A ground-state bootstrap for a spin-½ chain with XXZ, YXY, ZX and X terms

Each site n ∈ ℤ has a spin ½, with Pauli matrices Xₙ, Yₙ, Zₙ, and

H = Σₙ [XₙXₙ₊₁Zₙ₊₂ + YₙXₙ₊₁Yₙ₊₂ + ZₙXₙ₊₁ + Xₙ].

Without a trial state, bound ⟨XₙXₙ₊₂⟩ and the energy per site, e, in every translation-invariant ground state.

Bounds are rounded outwards (lower ones down, upper ones up). Widths and percentages come from the printed bounds.

A ground state is stationary and no local operator A can lower its energy, so ⟨[H, A]⟩ = 0 and ⟨A†[H, A]⟩ ≥ 0. Here

[H, Xₙ] = 2i(YₙXₙ₊₁ + Xₙ₋₂Xₙ₋₁Yₙ − Yₙ₋₂Xₙ₋₁Zₙ − ZₙXₙ₊₁Yₙ₊₂),
[H, Yₙ] = 2i(Zₙ + Zₙ₋₁Zₙ − XₙXₙ₊₁ − Xₙ₋₂Xₙ₋₁Xₙ + Xₙ₋₁ZₙZₙ₊₁ + Yₙ₋₁ZₙYₙ₊₁ + ZₙXₙ₊₁Zₙ₊₂),
[H, Zₙ] = 2i(−Yₙ − Zₙ₋₁Yₙ + Yₙ₋₂Xₙ₋₁Xₙ − Xₙ₋₁YₙZₙ₊₁ − Yₙ₋₁YₙYₙ₊₁ + XₙXₙ₊₁Yₙ₊₂ − YₙXₙ₊₁Zₙ₊₂).

A semidefinite program over locally translation-invariant density matrices on four spins gives only ⟨XₙXₙ₊₂⟩ ≥ −1. Each line adds one equation, or the real part of one inequality, rescaled and with its strings translated to the origin. It was picked for its gain and brevity, from up to 12 violated ones tried at that step. Its value at the previous optimum and the program's new bound follow.
- A = X₁ − iY₁X₂: ⟨X₁ + 4Z₁X₂ + 3X₁X₂Z₃ + 3Y₁X₂Y₃ + 2X₁X₂X₄⟩ ≤ −2 (was 0.00), and still ⟨XₙXₙ₊₂⟩ ≥ −1.
- A = Y₁X₂: ⟨X₁ − Z₁X₂ − Z₁Z₃ − Y₁Y₂X₃ − Z₁Z₂X₃ + X₁X₂X₃X₄ + Y₁Z₂X₃Y₄⟩ = 0 (was 0.99), and now ⟨XₙXₙ₊₂⟩ ≥ −0.896.
- A = Y₁: ⟨Z₁ − X₁X₂ + Z₁Z₂ − X₁X₂X₃ + X₁Z₂Z₃ + Y₁Z₂Y₃ + Z₁X₂Z₃⟩ = 0 (was −0.60), and now ⟨XₙXₙ₊₂⟩ ≥ −0.866.
- A = Y₁Y₂ − iZ₁Y₂: ⟨4X₁ + 2Z₁ + 2X₁X₂ + 5Z₁X₂ + 2Y₁Y₃ + 3X₁X₂Z₃ + 2X₁Z₂X₃ + 4Y₁X₂Y₃ + 2X₁X₂X₃Z₄⟩ ≤ −2 (was −1.46), and now ⟨XₙXₙ₊₂⟩ ≥ −0.853.

Starting afresh from e ≤ 2.147:
- A = Y₁Z₂ − 2iZ₁Z₂: ⟨10X₁ + 4Z₁ + 4X₁X₂ + 9Z₁X₂ + 4X₁Z₃ + 11X₁X₂Z₃ + 10Y₁X₂Y₃ + 4X₁X₂X₃Z₄ + 4X₁Y₂X₃Y₄⟩ ≤ −4 (was 31.27), and now e ≤ 0.403.
- A = 2X₁ + iY₁ − 2iY₁X₂: ⟨X₁ − 4Z₁ − 8X₁X₂ + 18Z₁X₂ − 4X₁Z₃ + 15X₁X₂Z₃ + 13Y₁X₂Y₃ − 4Z₁X₂X₃ + 8X₁X₂X₄ − 4X₁X₂Z₃X₄⟩ ≤ −8 (was 13.03), and now e ≤ 0.115.
- A = 2Y₁Y₂ − iY₁Z₂: ⟨10X₁ + 4X₁X₂ + 4X₁Z₂ + 9Z₁X₂ + 4Y₁Y₃ + 11X₁X₂Z₃ + 10Y₁X₂Y₃ + 4Z₁X₂X₃ + 4X₁X₂Z₃X₄⟩ ≤ −4 (was 1.40), and now e ≤ −0.042.
The short conditions tried left ⟨XₙXₙ₊₂⟩ ≤ 1 almost or wholly unchanged.

The state may be averaged over complex conjugation and over the Pauli strings that commute with H, which settles many equations. With the remaining ones that fit the window (for single strings A within it), and the inequalities of all A on k adjacent spins, the bounds are as follows. Widths are those of e, relative to the estimate |e| ≈ 1.6407 from the trial state below.

spins | k | equations | ⟨XₙXₙ₊₂⟩ | e | width / |e| | time
3 | 1 | 1 | −1 to 1 | −2.122 to 0.228 | 143% | 0.05 s
4 | 2 | 5 | −0.573 to 1 | −1.880 to −0.455 | 87% | 0.1 s
5 | 3 | 22 | −0.324 to 0.636 | −1.7305 to −1.070 | 40% | 1 s
6 | 3 | 92 | −0.252 to 0.581 | −1.691 to −1.101 | 36% | 21 s

A matrix-product state of bond dimension 32 has ⟨XₙXₙ₊₂⟩ = 0.0628 and proves e ≤ −1.6407. On five spins:

conditions | ⟨XₙXₙ₊₂⟩
equations only | −0.763 to 0.885
equations, k = 1 | −0.648 to 0.862
equations, k = 2 | −0.438 to 0.795
equations, k = 3 | −0.324 to 0.636
e ≤ −1.6407 only | −0.296 to 0.477
equations, k = 3, e ≤ −1.6407 | −0.186 to 0.340

On five spins positivity alone gives e ≥ −1.7430, and commutators raise that to −1.7305, closing about 12% of its gap to −1.6407. Without a trial state, the best bounds are −0.252 ≤ ⟨XₙXₙ₊₂⟩ ≤ 0.581 and −1.691 ≤ e ≤ −1.101. They come from the first table's row for six spins. The programs' certificates are not printed.